Weighted clusters for the spin-1 Heisenberg model on the ruby lattice with the short diagonals of its hexagons, J = (1, 1, 1)

Spins 1 sit on the infinite ruby lattice with the short diagonals of its hexagons. Its 2D cell has six sites (A1 to A6), and A2(1,0) is A2 shifted by (1,0) cells. Each cell's 18 bonds form three symmetry classes:
class 1, J₁ = 1: A1–A2(1,0), A1–A4(1,−1), A2–A4(0,−1), A3–A5(0,−1), A3–A6(1,−1), A5–A6(1,0) (making triangles)
class 2, J₂ = 1: A1–A3, A1–A5, A2–A3, A2–A6, A4–A5, A4–A6 (making hexagons)
class 3, J₃ = 1: A1–A2, A1–A4, A2–A4, A3–A5, A3–A6, A5–A6 (short diagonals, making triangles)
H = Σ J Sᵢ·Sⱼ counts each bond once, with ħ = 1. Bound the ground-state energy per site, e.

Bounds are rounded outwards (lower ones down, upper ones up), and a tiny safety margin can shift even round values. Unless stated otherwise, gaps and percentages come from the printed numbers.

Let c₁, c₂, c₃ be the means of ⟨S·S⟩ over each class. Then e = c₁ + c₂ + c₃. Adding angular momenta shows 3c₁ ≥ −3 on a triangle (A1, A2(1,0), A4(1,−1)), 2c₂ + c₃ ≥ −3 on a triangle (A1, A2, A3) and 3c₃ ≥ −3 on a triangle (A1, A2, A4). Multiplying by 1/3, 0.5 and 1/6 and summing gives e ≥ −3.0000.

Any state bounds e from above. These repeat a unit along the given cell vectors, perhaps with commuting or disjoint gates on top, so that interval arithmetic can evaluate them on the infinite lattice.
optimized unit | repeated by | e ≤
six unentangled spins | (1,0) (0,1) | −1.5 + 10⁻⁶
six spins with 18 commuting gates exp(−iθSᶻSᶻ), one a bond, in local axes | (1,0) (0,1) | −1.7564
one 6-site cluster | (1,0) (0,1) | −1.7120
two 6-site clusters joined by four 3-site gates | (1,0) (1,−2) | −1.8294

For Anderson's cluster bound, spread one cell's total couplings, 6 for c₁, 6 for c₂ and 6 for c₃, over the matching terms in a cluster, to make an operator W. Averaged over its symmetry copies, ⟨W⟩ = 6e in the ground state, so e ≥ λ/6 for its lowest eigenvalue λ. The weights can be tuned, and other terms added with weights that cancel over equivalent places, since neither changes that average. These are five of 38 clusters tried with tuned weights, each the best trade-off of bound and simplicity in its size range, except IV, picked as a weaker contrast:
I, A1 with four of its six neighbours and one further site: A1, A3, A5, A6, A2(1,0), A4(1,−1)
II, A1 with its six neighbours: A1, A2(1,0), A4(1,−1), A3, A5, A2, A4
III, A1 with its six neighbours and one further site: A1, A3, A5, A6, A2, A4, A2(1,0), A4(1,−1)
IV, a square with four of its ten neighbours: A1, A2, A6, A5, A1(−1,0), A2(1,0), A5(−1,0), A6(1,0)
V, a class-2 bond with its eight neighbours: A1, A3, A2, A5, A4, A6, A4(1,−1), A6(1,−1), A2(1,0), A5(0,−1)

The table has certified lower bounds on e, with the number of free weights in brackets. The gap is from a row's best bound to the best trial state's energy, relative to that energy's magnitude, 1.8294.
cluster | sites | bonds by class | equal weights | tuned weights | added pair terms | added four-site terms | gap | seconds
I | 6 | 3+2+3 | −2.8334 | −2.4192 (2) | −2.3257 (4) | none free | 27% | 0.2
II | 7 | 3+4+4 | −2.5001 | −2.1091 (4) | −2.0643 (8) | −2.0643 (9) | 13% | 0.3
III | 8 | 3+6+6 | −2.2432 | −2.1091 (6) | −2.0638 (14) | −2.0397 (31) | 11% | 3
IV | 8 | 4+4+2 | −4.0392 | −3.8947 (1) | −3.8947 (2) | none free | 113% | 0.4
V | 10 | 6+7+6 | −2.2421 | −2.0756 (8) | −2.0304 (30) | not run | 11% | 30
On V, tuned weights close 40% of the gap from −2.2421 and added pair terms 11%. The 7 sites of II beat the 8 of IV by 1.8304.

Number the sites of V from 1 to 10. Each row's terms share its weight evenly.
for | terms | equal weight | mean in a ground state of that W | tuned weight
c₁ | 1–7, 2–8 | 2 | −0.127 | 2.4
c₁ | 1–9, 2–10 | 2 | −0.824 | 2.4
c₁ | 7–9, 8–10 | 2 | −1.233 | 1.2
c₂ | 1–2 | 6/7 | −0.683 | 2.3
c₂ | 1–4, 2–3 | 12/7 | −0.628 | 3.1
c₂ | 3–6, 4–5 | 12/7 | −0.907 | 0.67
c₂ | 5–6 | 6/7 | −0.341 | −0.12
c₂ | 7–8 | 6/7 | −1.418 | 0.05
c₃ | 1–3, 2–4 | 2 | −0.659 | 3.16
c₃ | 1–5, 2–6 | 2 | −0.548 | 2.11
c₃ | 3–5, 4–6 | 2 | −0.973 | 0.73
Equal weights let c₁ be −1.233 on 7–9 but −0.127 on the equivalent 1–7. Tuning gives these two terms the weights 0.60 and 1.2, and both means become −0.738 in a mixture of the tuned W's lowest states. For total Sᶻ = 0, 1, 2, 3, 4, W's lowest levels are −12.4534, −12.4534, −12.4490, −12.3462, −12.1644, and no other sector goes below the least of them. With these rounded weights, interval Cholesky factorization proves W ≥ −12.4534, so e ≥ −2.0756.

That optimum still tells apart operators that the lattice makes equivalent. Added terms equalize the sets (a), (b) and (c) in turn, each the best of up to four tried, using eight of the 22 further free weights.
set | added terms | mean just before its turn | weight
(a) | (S·S)² on 1–7, 2–8 | 1.571 | 0.23
(a) | (S·S)² on 1–9, 2–10 | 1.566 | 0.19
(a) | (S·S)² on 7–9, 8–10 | 1.003 | −0.42
(b) | S·S on 1–10, 2–9 | 0.175 | 0.12
(b) | S·S on 3–8, 4–7 | 0.127 | −0.01
(b) | S·S on 7–10, 8–9 | −0.088 | −0.11
(c) | (S·S)² on 1–2 | 1.606 | 0.09
(c) | (S·S)² on 1–4, 2–3 | 1.588 | 0.02
(c) | (S·S)² on 3–6, 4–5 | 1.547 | −0.14
(c) | (S·S)² on 5–6 | 1.565 | −0.02
(c) | (S·S)² on 7–8 | 1.847 | 0.05
The eleven earlier weights are now 2.48, 2.51, 1.01, 2.34, 3.06, 0.66, −0.08, 0.02, 3.02, 2.22, 0.76. With this rounding, W ≥ −12.1993, so e ≥ −2.0333, a gain of 0.0423. With unrounded weights, the three steps bring 89%, 6% and 5% of the gain. The table's −2.0304 comes from a separate certificate, with all 30 free weights tuned to seven decimals.

The best lower bound is the table's entry for V with added pair terms, whose certificate isn't printed. So −2.0304 ≤ e ≤ −1.8294, which is 0.3294 to 0.5304 below the unentangled state's −1.5.
uncertified mean | optimum of cluster V | best trial state | difference × coefficient in e
c₁ | −0.6782 | −0.5890 | 0.0892
c₂ | −0.6739 | −0.6254 | 0.0485
c₃ | −0.6783 | −0.6150 | 0.0633
The last column adds up to 0.2010, which is cluster V's gap.

Retuning cluster II, without added terms, at other values of J₃ gives these bounds, beside its uncertified means:
J₃ | e ≥ | c₁ | c₂ | c₃
0.25 | −1.8188 | −0.71 | −1.36 | 0.99
0.5 | −1.8060 | −0.79 | −0.79 | −0.45
0.75 | −1.9455 | −0.77 | −0.71 | −0.62
1.25 | −2.2840 | −0.73 | −0.66 | −0.72
1.5 | −2.4672 | −0.71 | −0.63 | −0.75
2 | −2.8528 | −0.68 | −0.58 | −0.79
Used as a trial state at another J₃, the original ground state has energy e + (c₃)(J₃ − 1), which can't be below that row's bound. Since e ≤ −1.8294, J₃ = 2 gives c₃ ≥ (−2.8528 + 1.8294)/1 ≥ −1.024 and J₃ = 0.5 gives c₃ ≤ (−1.8060 + 1.8294)/(−0.5) ≤ −0.046.